Ground-state phase diagram of the 3-state Potts model on the kagome lattice

The infinite kagome lattice consists of the integer points (x, y) with x and y not both even, with metric R² = x² + xy + y². Each site has one of 3 colours s, and H = Σ J δ(sᵢ, sⱼ), counting each pair once, with couplings labelled by symmetry class.

class | R² | example | pairs per site
1 | 1 | (1,0) to (0,1) | 2
2 | 3 | (−1,0) to (0,1) | 2
3′ | 4 | (−1,0) to (1,0), no site at its midpoint | 1

Bound the ground-state energy per site, E₀, for all real J₁, J₂ and J₃′.

With spatial averages P = ⟨δ(sᵢ, sⱼ)⟩, the energy per site is E = 2J₁P₁ + 2J₂P₂ + J₃′P₃′. An inequality that holds in every state of a small cluster can be averaged over all the cluster's symmetry images. That makes it a linear constraint on these moments in any configuration, periodic or not. Below, a, b, c, … are the values on a cluster's sites, in order, and brackets give the classes of their pairs.

On the triangle a (1,0), b (−1,1), c (0,1) [ac, bc in class 1; ab in 2], weights 1, 1, −1 give ⟨Σ N²⟩ = 3 − 4P₁ + 2P₂ ≥ 1, or L₁ = 1 − 2P₁ + P₂ ≥ 0. Here N is the total weight of the sites of one colour, and 3 integers with a given sum have the least Σ N² when as equal as possible.
On the right triangle a (−1,0), b (1,0), c (0,1) [bc in 1; ac in 2; ab in 3′], weights 1, 1, −1 give ⟨Σ N²⟩ = 3 − 2P₁ − 2P₂ + 2P₃′ ≥ 1, or L₂ = 1 − P₁ − P₂ + P₃′ ≥ 0.
On the sites of L₂, weights −1, 1, 1 give ⟨Σ N²⟩ = 3 + 2P₁ − 2P₂ − 2P₃′ ≥ 1, or L₃ = 1 + P₁ − P₂ − P₃′ ≥ 0.
On a (0,−1), b (−1,0), c (1,0), d (−1,1), e (0,1) [ab, bd, ce, de in 1; ac, ad, be, cd in 2; ae, bc in 3′], unit weights give ⟨Σ N²⟩ = 5 + 8P₁ + 8P₂ + 4P₃′ ≥ 4+4+1, or L₄ = −1 + 2P₁ + 2P₂ + P₃′ ≥ 0.
On the sites of L₄, weights 1, −1, 1, 1, −1 give ⟨Σ N²⟩ = 5 − 8P₁ + 8P₂ − 4P₃′ ≥ 1, or L₅ = 1 − 2P₁ + 2P₂ − P₃′ ≥ 0.
On the regular hexagon a (0,−1), b (1,−1), c (−1,0), d (1,0), e (−1,1), f (0,1), with [ab] for δ(a, b), add these lines, whose means follow the arrows:
  2([ab] + [ac] + [bd] + [ce] + [df] + [ef]) → 12P₁
  [ad] + [ae] + [bc] + [bf] + [cf] + [de] → 6P₂
  2([af] + [be] + [cd]) → 6P₃′
Over 3⁶ states the least sum is 4, so L₆ = −2 + 6P₁ + 3P₂ + 3P₃′ ≥ 0.

These, with the obvious P₁ ≥ 0 and P₃′ ≥ 0, enclose a polytope with 8 vertices. As E is linear, its least value at a vertex bounds E₀ from below.

vertex | k with Lₖ = 0 | P₁ | P₂ | P₃′ | E
I | 1, 2, 3, 5 | 1 | 1 | 1 | 2J₁ + 2J₂ + J₃′
II | 3, 4, 5 | 0 | 0 | 1 | J₃′
III | 4, 6 | 0 | 1/3 | 1/3 | (2J₂ + J₃′)/3
IV | 1, 4, 5 | 1/2 | 0 | 0 | J₁
V | 2, 3 | 0 | 1 | 0 | 2J₂
VI | 1, 2 | 2/3 | 1/3 | 0 | (4J₁ + 2J₂)/3
VII | 4, 6 | 1/6 | 1/3 | 0 | (J₁ + 2J₂)/3
VIII | 6 | 0 | 2/3 | 0 | 4J₂/3

Periodic structures realize these:
I: colour 1 everywhere.
II: colour 1 at (0,1); colour 2 at (1,1); otherwise colour 3, with periods (2,0), (0,2) (3-site cell).
III: colour 1 where 2x + y ≡ 1 mod 4; colour 2 for 3; otherwise colour 3 (6-site cell).
IV: colour 1 at (1,0), (0,1), (1,1); colour 2 at (3,0), (2,1), (3,1); otherwise colour 3, with periods (2,2), (−2,4) (9-site √3×√3 cell).
V: colour 1 where x − y ≡ 0 mod 3; colour 2 for 1; otherwise colour 3 (9-site √3×√3 cell).
VI: colour 1 at (1,0), (0,1), (1,1), (1,2), (1,3), (2,3); otherwise colour 2, with periods (4,0), (0,4) (12-site 2×2 cell).
VII: colour 1 at (1,0), (1,1), (3,2), (1,3); colour 2 at (3,0), (0,1), (1,2), (2,3); otherwise colour 3, with periods (4,0), (0,4) (12-site 2×2 cell).
VIII: colour 1 where x − y ≡ 0, 2, 5 mod 8; colour 2 for 1, 4, 6; otherwise colour 3 (12-site cell).

As all 8 are realized, the bound is always exact. A realized vertex is a ground state wherever no adjacent vertex (in brackets) is lower, for example:
II: J₁ + J₂ ≥ 0 (I), J₂ ≥ J₃′ (III), J₁ ≥ J₃′ (IV), 2J₂ ≥ J₃′ (V).
III: J₃′ ≥ J₂ (II), J₁ ≥ J₃′ (VII), 2J₂ ≥ J₃′ (VIII).
IV: J₁ + 2J₂ + J₃′ ≥ 0 (I), J₃′ ≥ J₁ (II), J₁ + 2J₂ ≥ 0 (VI), J₂ ≥ J₁ (VII).
V: 2J₁ + J₃′ ≥ 0 (I), J₃′ ≥ 2J₂ (II), J₁ ≥ J₂ (VI), J₂ ≤ 0 (VIII).
VI: 2J₁ + 4J₂ + 3J₃′ ≥ 0 (I), J₁ + 2J₂ ≤ 0 (IV), J₂ ≥ J₁ (V).
VII: J₃′ ≥ J₁ (III), J₁ ≥ J₂ (IV), 2J₂ ≥ J₁ (VIII).
VIII: J₃′ ≥ 2J₂ (III), J₂ ≥ 0 (V), J₁ ≥ 2J₂ (VII).

The last table starts from the box in which each moment has its own range, and admits the Lₖ by cluster size. It counts the region's vertices and those that a structure realizes. The searches whose results were kept took 0.06 s, with candidate clusters and inequalities already listed.

inequalities | vertices | realized | relative volume
none | 8 | 3 | 2.89
up to 3 sites | 7 | 5 | 1.37
up to 5 sites | 6 | 5 | 1.004
up to 6 sites | 8 | 8 | 1.000